Moment bounds for ions of spin 1/2 and 1 joined by two ligands at 95°

The cluster has seven orbitals and 11 electrons, with model parameters in eV:
- ion A: orbital d₁ at ε = −6; U = 8
- ligands L and M: orbitals x and y at ε = −6; U = 3, J = 0.6
- ion B: orbitals d₁ and d₂ at ε = −12; U = 8, J = 1
Each atom has Σ εᵢnᵢ + U Σ nᵢ↑nᵢ↓, plus Kanamori's (U − 5J/2)nᵢnⱼ − 2J Sᵢ·Sⱼ + J(c†ᵢ↑c†ᵢ↓cⱼ↓cⱼ↑ + h.c.) for each pair of its orbitals. The hopping −t Σσ (c†ᵢσ cⱼσ + h.c.) has t = 0.59 for A(d₁)–L(x) and A(d₁)–M(x); t = −0.59 for B(d₁)–L(x) and B(d₁)–M(x); t = 0.54 for A(d₁)–L(y), B(d₁)–L(y), A(d₁)–M(y) and B(d₁)–M(y).

E(S) is this finite model's lowest energy with total spin S, measured from −49 eV, the rounded minimum without hopping. Do high-degree operators on single atoms or bilinears between atoms give the better lower bound?

Bounds are rounded outwards (lower ones down, upper ones up). Gaps and percentages come from the printed numbers, and those marked ≤ are rounded up.

Writing n(s) for n electrons with spin s, the interacting atoms have these lowest energies at and near their fillings:
- A: 0(0) at 0; 1(1/2) at −6; 2(0) at −4
- L and M: 2(0) at −9.6; 2(1) at −10.8; 3(1/2) at −12; 4(0) at −12
- B: 1(1/2) at −12; 2(0) at −17; 2(1) at −19; 3(1/2) at −17

Without hopping, a lowest state has 1(1/2) on A, 4(0) on L, 4(0) on M and 2(1) on B, at −6 − 12 − 12 − 19. With it, numerical eigenvectors give E(1/2) ≤ −1.00003 and E(3/2) ≤ −1.00495. For certified lower bounds we minimize ⟨H⟩ over symmetric moments that make ⟨X†Y⟩ positive semidefinite for X and Y in one list for the whole cluster, in a state annihilated by Σnᵢ − 11, by the total Sᶻ − S and S⁺, and by operators that lead to an impossible sector. The list always has 1, c, c† and the bilinears within each atom.

One route adds the bilinears between atoms, which gives the D, Q and G conditions. The other makes each interacting atom's density matrix positive, and adds the spin-½ parts of its cubic operators c†cc and quintic ones c†c†ccc, with adjoints, in which just one orbital, a hopping one, appears an odd number of times. For example, with L's orbitals numbered in order, the commutator of c₁↑ with that atom's energy is −6c₁↑ + 3n₁↓c₁↑ + 1.2n₂↑c₁↑ + 1.8n₂↓c₁↑ − 0.6S⁻₂c₁↓ + 0.6c†₁↓c₂↓c₂↑. Spin dressing adds Sᶻc↑ + S⁻c↓, with an ion's spin and another atom's hopping electron.

constraints | moments for each S | seconds | E(1/2) ≥ | E(3/2) ≥ | gap/|E(1/2)|
atomic density matrices | 179, 179 | 0.2 | −1.336 | −1.0187 | 34%
those + cubic | 433, 433 | 0.7 | −1.143 | −1.00527 | 14%
those + cubic + quintic | 937, 937 | 2.9 | −1.107 | −1.00527 | 11%
DQG | 595, 595 | 1.5 | −1.00009 | −1.00496 | ≤0.01%
DQG + atomic density matrices | 607, 607 | 3.1 | −1.00009 | −1.00496 | ≤0.01%
both routes | 1271, 1271 | 19 | −1.00005 | −1.00496 | ≤0.01%
both + spin dressing | 1621, 1621 | 42 | −1.00005 | −1.00496 | ≤0.01%

For the doublet, which hopping takes down to −1.00 eV, DQG ends within 0.06 meV, while the atomic route leaves 106.97 meV. The trial states put the doublet 4.92 meV above the quartet, and the table proves at least 4.9 meV. These are some uncertified optimal moments for S = 1/2, each rounded on its own, where a hop is Σσ (c†c + h.c.).

mean of | first row | with cubic | DQG | last row | trial state, symmetrized
electrons in A(d₁) | 1.000 | 1.075 | 1.159 | 1.159 | 1.159
electrons in L(x) | 1.757 | 1.878 | 1.911 | 1.911 | 1.911
electrons in L(y) | 1.929 | 1.898 | 1.930 | 1.930 | 1.930
electrons in B(d₁) | 1.000 | 1.101 | 1.159 | 1.159 | 1.159
electrons in B(d₂) | 1.627 | 1.272 | 1.000 | 1.000 | 1.000
spin squared on A | 0.750 | 0.693 | 0.631 | 0.631 | 0.631
spin squared on B | 1.216 | 1.533 | 1.801 | 1.801 | 1.801
hop A(d₁)–L(x) | 0.857 | 0.492 | 0.392 | 0.391 | 0.391
hop A(d₁)–L(y) | 0.262 | 0.440 | 0.336 | 0.337 | 0.337
hop L(x)–B(d₁) | −0.857 | −0.461 | −0.392 | −0.391 | −0.391
hop L(y)–B(d₁) | 0.262 | 0.411 | 0.336 | 0.337 | 0.337
spin product of A and B | −0.484 | −0.604 | −0.773 | −0.773 | −0.773

Scaling every hopping changes the comparison as follows.

S | factor | E(S) ≤ | with cubic | gap | DQG | gap
1/2 | 0.25 | −0.078190 | −0.0793 | 1.4% | −0.078192 | ≤0.01%
1/2 | 0.5 | −0.29491 | −0.3103 | 5.2% | −0.29492 | ≤0.01%
1/2 | 2 | −2.8836 | −3.508 | 22% | −2.8850 | 0.049%
1/2 | 4 | −8.92721 | −9.167 | 2.7% | −8.92776 | ≤0.01%
3/2 | 0.25 | −0.078250 | −0.078252 | ≤0.01% | −0.078251 | ≤0.01%
3/2 | 0.5 | −0.29561 | −0.29565 | ≤0.02% | −0.29562 | ≤0.01%
3/2 | 2 | −2.89797 | −2.8991 | 0.039% | −2.89798 | ≤0.01%
3/2 | 4 | −7.17504 | −7.1766 | 0.022% | −7.17505 | ≤0.01%